Bounds on the magnetization of the Kondo–Heisenberg model on the two-leg ladder at n = 1/3

Spin-½ electrons move on an infinite one-dimensional lattice with sites A and B in each cell. Each site i also has a localized spin ½, labelled i′. Each cell's bonds, with the far end's cell offset in brackets, are of two types:
  α (legs): A–A(1), B–B(1), with t = 1, J′ = 0.2
  β (rungs): A–B, with t = 1.5, J′ = 0.45
Each site has three bonds.

  H = Σ_bonds [−t T_ij + J′ S_i′·S_j′] + Σ_sites J_K S_i·S_i′,

with T_ij = Σ_σ (c†_iσ c_jσ + h.c.), n_i = n_i↑ + n_i↓ and S_i the spin at i. Here J_K = 1. There are n = 1/3 electrons per site, or 2/3 per cell. Let m be twice the total Sᶻ per site, and e(m) the lowest energy per site at that m. How large can m be in a ground state, with and without a field term −b m?

Bounds are rounded outwards (lower ones down, upper ones up), the lines' intercepts down and trial values Φ up; a tiny safety margin can shift even round values. Percentages come from the printed numbers, and the percentage of saturation is rounded up.

Lower bounds come from Anderson's argument. In a symmetry-averaged state equivalent terms have equal means, so one cell of H − μ Σ n_i − 2bSᶻ has the same mean as any cluster operator h with the same total coefficient for each type of term. That mean is at least the lowest level of h over all particle numbers. All sites are equivalent. The coefficients are optimized on the sites A0 B0 A1, and then on A0 B0 A1 B1, in 0.6 s a point. Sites are named by position, so B1 is site B of cell 1. Upper bounds are from matrix-product states of bond dimension up to 56. The gap between the two is given relative to the energy 0.998 that the lowest trial state gains over uncorrelated sites, filled at random so as to minimize just the on-site terms. These have energy −0.250.

At m = 1/3, with sites numbered from 1 as listed, the coefficients on three sites, at μ = −3.62 and b = 0.12, round to
  h = −2 T_13 − 1.5 T_12 + 1.14 S_1·S_1′ + 0.45 S_2·S_2′ + 0.41 S_3·S_3′ + 0.4 S_1′·S_3′ + 0.45 S_1′·S_2′ + 3.68 n_1 + 1.53 n_2 + 2.03 n_3 − 0.31 Sᶻ_1 − 0.08 Sᶻ_2 − 0.09 Sᶻ_3 − 0.29 Sᶻ_1′ − 0.11 Sᶻ_2′ − 0.08 Sᶻ_3′.
With 0, 1, 2, … electrons the lowest levels are about −0.455, −0.468, −0.34, 1.18, 3.12, 8.25, 14.03. The proved minimum gives e ≥ [−0.4677 − 3.62 × 2/3 + 0.12 × 2/3]/2 ≥ −1.401. A separate certificate, not shown, has less rounded coefficients, and its own minimum over all particle numbers gives −1.400.

At m = 1, the coefficients on three sites, at μ = −3.72 and b = 0.52, round to
  h = −2 T_13 − 1.5 T_12 + 1.18 S_1·S_1′ + 0.37 S_2·S_2′ + 0.45 S_3·S_3′ + 0.4 S_1′·S_3′ + 0.45 S_1′·S_2′ + 4.45 n_1 + 1.33 n_2 + 1.66 n_3 − 2.47 Sᶻ_1 + 0.04 Sᶻ_2 + 0.35 Sᶻ_3 − 1.07 Sᶻ_1′ − 0.52 Sᶻ_2′ − 0.49 Sᶻ_3′.
The levels are about −0.828, −0.861, −0.76, 0.48, 2.17, 7.29, 14.05. The proved minimum gives e ≥ [−0.8611 − 3.72 × 2/3 + 0.52 × 2]/2 ≥ −1.151.

The table's other lower bounds, including all those on 4 sites, come from separate certificates that are not shown. Unless stated otherwise, what follows uses the better lower bound in each row. Full polarization is m = 4/3. Each certificate holds at every m, as a line of slope b below e(m).
m | lower bound, 3 sites | lower bound, 4 sites | upper bound | gap | the better bound's line
0 | −1.408 | −1.392 | −1.248 | 14% | −1.392
1/3 | −1.400 | −1.356 | −1.187 | 17% | −1.45 + 0.281m
2/3 | −1.324 | −1.261 | −1.090 | 17% | −1.451 + 0.284m
1 | −1.151 | −1.107 | −0.956 | 15% | −1.605 + 0.498m
4/3 | −0.978 | −0.728 | −0.586 | 14% | –
At full polarization any large enough b will do, so no line is listed.

Without a field, no line may lie above a trial energy at the ground state's m. Here the state with m = 0 reaches −1.248, so m ≤ (−1.248 + 1.451)/0.284 ≤ 0.72. That is 54% of saturation at most. By convexity and spin reversal e(0) is the minimum, so full polarization costs at least −0.728 + 1.248 = 0.52 and at most −0.586 + 1.392 = 0.806 per site. To beat the state with m = 1, saturation needs b ≥ (−0.728 + 0.956)/(1/3) ≥ 0.684.

In a field, m minimizes e − bm. A line a + sm and a trial value Φ of e − bm then require a + (s − b)m ≤ Φ.
  At b = 0.1 the state with m = 0 reaches −1.248, so m ≤ (−1.248 + 1.605)/(0.498 − 0.1) ≤ 0.90.
  At b = 0.2 the state with m = 1/3 reaches −1.253, so m ≤ (−1.253 + 1.605)/(0.498 − 0.2) ≤ 1.19.
  At b = 0.3 or 0.4 the table's lines give no useful limit on m.

Convexity also brackets the field that holds a given m between chords (lower limits under 0.01 are left out):
  m = 1/3: b ≤ (−0.956 + 1.356)/(2/3) ≤ 0.60
  m = 2/3: b ≤ (−0.956 + 1.261)/(1/3) ≤ 0.92
  m = 1: b ≥ (−1.107 + 1.248) ≥ 0.14 and b ≤ (−0.586 + 1.107)/(1/3) ≤ 1.57